Conditions for an energy difference from 2-RDM bounds: the valence electrons of SeF⁺ at 2.40 Å

SeF⁺, with its nuclei 2.40 Å apart along z. We keep 12 electrons in 8 localized ROHF/def2-TZVP orbitals of the triplet, and freeze the other 30. Filled in the mean field: 1 = s(F), 2 = s(Se), 3 = px(F), 4 = py(F), 5 = σ(Se–F). Half filled: 6 = px(Se), 7 = py(Se). Empty: 8 = σ*(Se–F).

H = Σ h_pq E_pq + ½ Σ (pq|rs)(E_pq E_rs − δ_qr E_ps), where E_pq = a_p†a_q + b_p†b_q, and a and b annihilate up and down electrons. Our bounds are for this finite model, defined by these rounded integrals, with h_pq = h_qp, (pq|rs) = (qp|rs) = (rs|pq) and all others zero. Repulsion integrals under 5 were replaced by their mean field. All energies are in millihartree.
h11 = −7718, h22 = −4334, h33 = −6905, h44 = −6905, h55 = −5889, h66 = −3841, h77 = −3841, h88 = −5180, h12 = −7, h15 = −278, h18 = 97, h25 = −210, h28 = −335, h36 = 166, h47 = 166, h58 = 1367
(11|11) = 920, (11|22) = 202, (11|33) = 874, (11|44) = 874, (11|55) = 604, (11|66) = 205, (11|77) = 205, (11|88) = 502, (22|22) = 508, (22|33) = 206, (22|44) = 206, (22|55) = 306, (22|66) = 463, (22|77) = 463, (22|88) = 352, (33|33) = 905, (33|44) = 816, (33|55) = 582, (33|66) = 210, (33|77) = 209, (33|88) = 482, (44|44) = 905, (44|55) = 582, (44|66) = 209, (44|77) = 210, (44|88) = 482, (55|55) = 542, (55|66) = 293, (55|77) = 293, (55|88) = 465, (66|66) = 468, (66|77) = 413, (66|88) = 328, (77|77) = 468, (77|88) = 328, (88|88) = 436
(13|13) = 174, (14|14) = 174, (15|15) = 92, (18|18) = 73, (25|25) = 32, (26|26) = 104, (27|27) = 104, (28|28) = 57, (34|34) = 45, (35|35) = 28, (38|38) = 20, (45|45) = 28, (48|48) = 20, (56|56) = 9, (57|57) = 9, (58|58) = 193, (67|67) = 28, (68|68) = 17, (78|78) = 17
(11|15) = −16, (11|18) = 31, (11|25) = 17, (11|28) = 44, (11|36) = −40, (11|47) = −40, (11|58) = −298, (22|15) = 11, (22|18) = −25, (22|25) = −10, (22|28) = −14, (22|36) = 12, (22|47) = 12, (22|58) = 107, (33|15) = 17, (33|25) = 19, (33|28) = 44, (33|36) = −41, (33|47) = −36, (33|58) = −272, (44|15) = 17, (44|25) = 19, (44|28) = 44, (44|36) = −36, (44|47) = −41, (44|58) = −272, (55|15) = 44, (55|18) = −30, (55|25) = 31, (55|28) = 47, (55|36) = −15, (55|47) = −15, (55|58) = −140, (66|15) = 11, (66|18) = −22, (66|36) = 12, (66|47) = 10, (66|58) = 88, (77|15) = 11, (77|18) = −22, (77|36) = 10, (77|47) = 12, (77|58) = 88, (88|15) = 21, (88|18) = −19, (88|25) = 14, (88|28) = 24, (88|36) = −10, (88|47) = −10, (88|58) = −77
(13|16) = −11, (13|26) = 6, (13|35) = 16, (13|38) = −8, (14|17) = −11, (14|27) = 6, (14|45) = 16, (14|48) = −8, (15|18) = −80, (15|25) = 6, (15|28) = 6, (15|58) = −8, (18|58) = −6, (25|28) = 42, (26|35) = 5, (26|68) = 7, (27|45) = 5, (27|78) = 7, (28|58) = −11, (35|38) = −22, (36|58) = 21, (45|48) = −22, (47|58) = 21, (56|68) = 12, (57|78) = 12

Let Δ be the energy of the lowest quartet with 11 electrons less that of the lowest triplet with 12, which is an ionization energy within these orbitals. The difference of two lower bounds only estimates Δ. A rigorous window takes each lower bound against the other state's upper bound, so its width is the sum of the two gaps. Which conditions narrow it? The variational 2-RDM (two-electron reduced density matrix) lower bound, or bootstrap, is a semidefinite program. Its unknowns are the one- and two-body moments (expectation values), and it minimizes ⟨H⟩ under conditions that the true state meets. The moments that it finds, the minimizer, need not be those of any state. They can be taken real, and averaged over spin rotations and the changes of orbitals' signs that leave H unchanged. For an open shell, averaging over rotations makes the program smaller but the bound weaker. We start with the sum rules ⟨N⟩ = 12, ⟨E_pq N⟩ = 12⟨E_pq⟩ and ⟨S²⟩ = 2 for the triplet, or ⟨N⟩ = 11, ⟨E_pq N⟩ = 11⟨E_pq⟩ and ⟨S²⟩ = 15/4 for the quartet, and with ⟨O†O⟩ ≥ 0 for every O that removes two electrons (the P condition), adds two (Q) or moves one (G). At each step we try further conditions, going on to larger ones, up to a limit, if none gains much. We shortlist them by their results, and from that list keep for both states the cheapest that narrows the window at least half as much as the best. Where a cost differs between the states we give the larger.

For orbital 1, say, α1 = a1†a1, β1 = b1†b1, α1′ = 1 − α1, n1 = E11, m1 = 2 − n1, q1 = n1 − 1, S1 is its spin, and z1, s1 and d1 project on zero, single and double occupation. Numbers are computed in floating point unless they are called proved. Proved bounds are rounded outwards. Unproved energies and gains can be off by 1 in their last digit, as we round them so that they add up. Working uses the printed numbers, an expectation value given without working uses the unrounded moments, and a 0 may be a small number rounded.

The upper bounds come from trial states. Their main configurations are given as the number of electrons in each orbital, with their weights rounded down.
With 12 electrons, the lowest triplet eigenvector is at −41964.053, with 22222110 73.3%, 22220112 13.6%, 22221111 9.9%, 21221112 0.55%, 12221112 0.54%, 22121211 0.35%.
With 11 electrons, an equal mixture of the two degenerate lowest quartet eigenvectors is at −41225.724, with 22212110 33.1%, 22122110 33.1%, 22211111 14.5%, 22121111 14.5%, 21212111 1.0%, 21122111 1.0%.
They put Δ at 738.329.

Step 1. P, Q and G leave gaps of 6.929 and 17.835. So the difference of the two lower bounds has an error of −10.906, and the window on Δ has width 24.764.

We look at the triplet. We show a few of the moments, rounded, in units of 10⁻⁴. We mostly pick ones that differ a lot from the trial state's, or that a test below depends on.
moment | meaning | trial state | minimizer
m5 | holes in σ(Se–F) | 3932 | 3605
m5n8 | holes in σ(Se–F) times electrons in σ*(Se–F) | 6795 | 7145
S5·S8 | spin correlation of σ(Se–F) and σ*(Se–F) | 146 | −29
S6·S8 | spin correlation of px(Se) and σ*(Se–F) | −84 | 164
S7·S8 | spin correlation of py(Se) and σ*(Se–F) | −84 | 164
E85 | an electron from σ(Se–F) to σ*(Se–F) | 347 | 295
E85² | a pair from σ(Se–F) to σ*(Se–F) | −6273 | −6734
Against the trial state, the minimizer changes the terms of H that move no electrons by +11.47. Among the others, it saves most on moving a pair from σ(Se–F) to σ*(Se–F) (−8.91), then an electron from σ(Se–F) to σ*(Se–F) (−8.34).

To find the numbered tests, we scan thousands of simple inequalities at the minimizer, and pick a few that it breaks, favouring short ones with a large estimated gain.

(1) X = n8 − m5, the electrons in σ(Se–F) and σ*(Se–F) less 2, takes integer values, so X² ≥ X.
⟨X⟩ = ⟨n8 − m5⟩ = 4261 − 3605 = 656
⟨X²⟩ = ⟨m5 + n8 + 2 z5 + 2 d8 − 2 m5n8⟩ = 3605 + 4261 + 2(1479) + 2(1945) − 2(7145) = 424
⟨½X(X − 1)⟩ = ½(424) − ½(656) = −116, which is impossible. The trial state gives 16.1.

We look at the quartet. The unit is now 10⁻³.
moment | meaning | trial state | minimizer
s7 | py(Se) singly occupied | 1000 | 972
q4q7 | excess electrons in py(F) times excess electrons in py(Se) | 0 | −58
S5·S6 | spin correlation of σ(Se–F) and px(Se) | 9 | 47
S5·S7 | spin correlation of σ(Se–F) and py(Se) | 9 | 47
E85² | a pair from σ(Se–F) to σ*(Se–F) | 196 | −77
Against the trial state, the minimizer changes the terms of H that move no electrons by +12.45. Among the others, it saves most on moving a pair from σ(Se–F) to σ*(Se–F) (−52.51).

(2) X = α4 + α7 + β7 − 1 takes integer values, so X(X − 1) ≥ 0.
⟨½X(X − 1)⟩ = ⟨1 − α4 − α7 − β7 + α4α7 + α4β7 + α7β7⟩ = 1000 − 764 − 487 − 487 + 394 + 328 + 1 = −15, which is impossible. The trial state gives 0.1.

Erdahl's T1 condition is ⟨O†O + OO†⟩ ≥ 0 for any sum O of products of three annihilators. The three-body terms cancel. T2 is like T1, but for products of a creator followed by two annihilators. T2′ extends T2 by letting each of its two squares add its own single annihilators, on any of the same orbitals, to O. Braces limit O to some orbitals. Three sets in braces give the orbitals for each of O's three factors. Doublet or quartet limits O to that spin. We can ask that a few orbitals have a positive reduced density matrix, with only the electron numbers and spins that the other orbitals can complete. Its higher moments are new unknowns, shared with any other condition on those orbitals.
A condition's cost is its number of Lagrange multipliers: one for an equation or inequality, and r(r + 1)/2 for each spin block with r rows, which makes 6304 for P, Q and G. Its gain is the rise in the bound when we add it and solve again.
To search for good orbitals for a type of condition, we estimate the gains of many choices for one state, solve with up to three of the most promising, and list the best for that state. Other candidates may just take the orbitals of a numbered test. In all we solve with 20 conditions, and list 12.
condition | cost | triplet's gain | quartet's gain | error | width
(2) alone | 1 | 0.006 | 0.194 | −10.718 | 24.564
density matrix of {5,8} | 14 | 0.188 | 0.000 | −11.094 | 24.576
(2) for every choice of orbitals | 56 | 0.016 | 0.646 | −10.276 | 24.102
T1 on {2,5,6,8} | 220 | 0.934 | 1.341 | −10.499 | 22.489
T2′ on {2,7,8} | 606 | 0.052 | 0.838 | −10.120 | 23.874
doublet T1 on {6,7}{6,7,8}{2,3,4,5,7} | 703 | 0.156 | 2.009 | −9.053 | 22.599
T2 on {5,7,8}†{6,7}{5,6,7,8} | 786 | 2.213 | 0.336 | −12.783 | 22.215
T1 on {6,7}{6,7,8}{2,3,4,5,7} | 794 | 0.156 | 2.009 | −9.053 | 22.599
T1 on {2,5,6,7,8} | 875 | 2.383 | 2.512 | −10.777 | 19.869
density matrices of {2,5,6,7} and {2,6,7,8} | 876 | 1.344 | 4.293 | −7.957 | 19.127
quartet T2 on {2,4,5,8}†{1,2,4,5,8}{2,4,5,7,8} | 1830 | 0.086 | 0.540 | −10.452 | 24.138
T1 on {6,7}{2,3,5,7}{2,4,5,7,8} | 1872 | 1.540 | 2.969 | −9.477 | 20.255
We keep T1 on {2,5,6,7,8}, and the gaps become 4.546 and 15.323.

Step 2. The quartet has the larger gap.
moment | meaning | trial state | minimizer
s6 | px(Se) singly occupied | 1000 | 971
q3q6 | excess electrons in px(F) times excess electrons in px(Se) | 0 | −55
S5·S6 | spin correlation of σ(Se–F) and px(Se) | 9 | 46
S5·S7 | spin correlation of σ(Se–F) and py(Se) | 9 | 46
E85² | a pair from σ(Se–F) to σ*(Se–F) | 196 | −21

The negative eigenvalues of the whole T1 matrix, over spin orbitals, add up to −288 in those units, with most weight on products of the orbitals 366 (13%), 477 (13%), 367 (8%) and 467 (8%). Those of T2 add up to −687, led by 6†47 (3%), 7†36 (3%), 6†58 (3%) and 7†58 (3%).

(3) X = α3 + α6 + β6 − 1 takes integer values, so X(X − 1) ≥ 0.
⟨½X(X − 1)⟩ = ⟨1 − α3 − α6 − β6 + α3α6 + α3β6 + α6β6⟩ = 1000 − 758 − 488 − 488 + 391 + 328 + 3 = −12, which is impossible. The trial state gives 0.1.

(4) This tests the amplitude for moving two electrons from px(F) and px(Se) to py(F) and py(Se) with the T1 operators u = a3a6b6, v = a4a6b7 and w = a4b6a7, writing (u,v) for ⟨u†v + vu†⟩.
(u,u) = ⟨α3α6β6 + α3′α6′β6′⟩ = ⟨1 − α3 − α6 − β6 + α3α6 + α3β6 + α6β6⟩ = 1000 − 758 − 488 − 488 + 391 + 328 + 3 = −12, which is already impossible
(v,v) = ⟨α4α6β7 + α4′α6′β7′⟩ = ⟨1 − α4 − α6 − β7 + α4α6 + α4β7 + α6β7⟩ = 1000 − 758 − 488 − 488 + 411 + 328 + 162 = 167
(w,w) = ⟨α4β6α7 + α4′β6′α7′⟩ = ⟨1 − α4 − β6 − α7 + α4β6 + α4α7 + β6α7⟩ = 1000 − 758 − 488 − 488 + 334 + 391 + 162 = 153
(u,v) = ⟨a4†b7†b6a3⟩ = 10
(u,w) = ⟨−a4†a7†a6a3⟩ = −5
(v,w) = ⟨−a6†b7†b6a7⟩ = 159
For O = 2u − v + w, (O,O) = 4(−12) + 167 + 153 − 4(10) + 4(−5) − 2(159) = −106, which is impossible. The trial state gives 0.6.

We solve with 17 conditions, and list 10. From a long list like this one we also drop some at random, but never the best of all for that state.
condition | cost | triplet's gain | quartet's gain | error | width
(3) alone | 1 | 0.021 | 0.032 | −10.766 | 19.816
(4) with any coefficients | 6 | 0.023 | 0.077 | −10.723 | 19.769
(3) for every choice of orbitals | 56 | 0.048 | 0.074 | −10.751 | 19.747
T1 on {3,4,6,7} | 220 | 0.265 | 0.652 | −10.390 | 18.952
density matrices of {2,5,6}, {2,5,7} and {2,7,8} | 231 | 0.414 | 1.726 | −9.465 | 17.729
T2 on {2,5}†{6,7}{2,5,8} | 378 | 0.114 | 1.414 | −9.477 | 18.341
T2′ on {2,5,7} | 606 | 0.067 | 0.518 | −10.326 | 19.284
density matrices of {2,5,6,7} and {3,4,5,8} | 876 | 0.807 | 9.008 | −2.576 | 10.054
T1 on {1,2,4,5,7,8} | 2695 | 0.605 | 0.809 | −10.573 | 18.455
T2′ on {3,4,5,8} | 2928 | 0.000 | 1.369 | −9.408 | 18.500
We keep the density matrices of {2,5,6,7} and {3,4,5,8}, and the gaps become 3.739 and 6.315.

Step 3. The quartet has the larger gap. The unit is now 10⁻⁴.
moment | meaning | trial state | minimizer
q3q6 | excess electrons in px(F) times excess electrons in px(Se) | 0 | −165
S5·S6 | spin correlation of σ(Se–F) and px(Se) | 86 | 309
S5·S7 | spin correlation of σ(Se–F) and py(Se) | 86 | 309
E85² | a pair from σ(Se–F) to σ*(Se–F) | 1955 | 1215
E43E76 | electrons from px(F) to py(F) and from px(Se) to py(Se) | 0 | 242

(5) This tests the amplitude for moving two electrons from px(F) and px(Se) to py(F) and py(Se) with the T1 operators u = a3a6b7, v = a3b6a7 and w = a4a7b7.
(u,u) = ⟨α3α6β7 + α3′α6′β7′⟩ = ⟨1 − α3 − α6 − β7 + α3α6 + α3β7 + α6β7⟩ = 1595
(v,v) = ⟨α3β6α7 + α3′β6′α7′⟩ = ⟨1 − α3 − β6 − α7 + α3β6 + α3α7 + β6α7⟩ = 1688
(w,w) = ⟨α4α7β7 + α4′α7′β7′⟩ = ⟨1 − α4 − α7 − β7 + α4α7 + α4β7 + α7β7⟩ = −47, which is already impossible
(u,v) = ⟨−a6†b7†b6a7⟩ = 1644
(u,w) = ⟨a4†a7†a6a3⟩ = 40
(v,w) = ⟨−a4†b7†b6a3⟩ = −81
For O = u − v − w, (O,O) = 1595 + 1688 + (−47) − 2(1644) − 2(40) + 2(−81) = −294, which is impossible. The trial state gives 2.8.

We solve with 17 conditions, and list 11.
condition | cost | triplet's gain | quartet's gain | error | width
T1 on {3,4,6,7} | 220 | 0.202 | 0.574 | −2.204 | 9.278
density matrices of {2,3,5}, {2,4,5}, {2,6,8} and {2,7,8} | 308 | 0.017 | 0.524 | −2.069 | 9.513
density matrix of {2,5,7,8} | 438 | 0.697 | 1.174 | −2.099 | 8.183
density matrix of {3,4,6,7} | 438 | 0.392 | 1.178 | −1.790 | 8.484
T2′ on {2,7,8} | 606 | 0.000 | 0.062 | −2.514 | 9.992
T1 on {6,7,8}{3,4,6,7}{3,5,6,7} | 1516 | 1.035 | 0.578 | −3.033 | 8.441
T1 on {3,4,5,6,7,8} | 2695 | 1.120 | 0.598 | −3.098 | 8.336
T1 on {1,2,4,5,7,8} | 2695 | 0.623 | 0.611 | −2.588 | 8.820
T1 on {1,2,3,5,6,7,8} | 6958 | 0.711 | 0.821 | −2.466 | 8.522
T2′ on {2,4,5,7,8} | 10455 | 0.793 | 0.806 | −2.563 | 8.455
quartet T2 on {1,2,3,4,5,7,8}†{1,4,5,6,7,8}{2,4,5,6,7,8} | 10878 | 0.236 | 0.099 | −2.713 | 9.719
We keep the density matrix of {2,5,7,8}, and the gaps become 3.042 and 5.141.

Step 4. The quartet has the larger gap.
moment | meaning | trial state | minimizer
S3·S8 | spin correlation of px(F) and σ*(Se–F) | 87 | 221
S5·S6 | spin correlation of σ(Se–F) and px(Se) | 86 | 279
S5·S7 | spin correlation of σ(Se–F) and py(Se) | 86 | 283
E85² | a pair from σ(Se–F) to σ*(Se–F) | 1955 | 1381
E63E85 | electrons from px(F) to px(Se) and from σ(Se–F) to σ*(Se–F) | −37 | −770

condition | cost | triplet's gain | quartet's gain | error | width
density matrices of {2,3,5}, {2,3,8}, {2,6,8} and {3,6,7} | 308 | 0.130 | 0.572 | −1.657 | 7.481
doublet T1 on {5,6}{2,6,7}{1,2,3,4,5,8} | 1770 | 0.238 | 0.532 | −1.805 | 7.413
T1 on {5,6}{2,6,7}{1,2,3,4,5,6,8} | 2130 | 0.238 | 0.533 | −1.804 | 7.412
T2 on {5,6,7,8}†{5,6,7,8}{3,4,5,6,7,8} | 9852 | 1.384 | 0.221 | −3.262 | 6.578
T2′ on {2,3,5,6,8} | 10455 | 0.673 | 0.711 | −2.061 | 6.799
We keep T2 on {5,6,7,8}†{5,6,7,8}{3,4,5,6,7,8}, and the gaps become 1.658 and 4.920. The window is narrower, but the two errors cancel less well than before.

In one more step we find no promising test that differs much from the earlier ones. We solve with 7 conditions, but the one that we would keep narrows the window by only 5%. We stop without it.

For comparison, P, Q and G would leave 2.988 and 13.510 with all of T1 at a cost of 15792, or 0.139 and 5.628 with all of T2′ at a cost of 164856.

For the member of the multiplet with Sz = S, which S₊ annihilates, instead of the average over rotations, P, Q and G alone would cost 18200 and leave an energy gap of 0.749 for the triplet and 1.819 for the quartet.

For the conditions that we kept, the Lagrange multipliers write H as a constant plus terms with nonnegative expectation values (a sum-of-squares certificate, too long to print). Rounding them and the trial states, checking in exact arithmetic and rounding the result outwards proves −41965.712 ≤ E(triplet) ≤ −41964.053 and −41230.644 ≤ E(quartet) ≤ −41225.724.
So 733.409 ≤ Δ ≤ 739.988.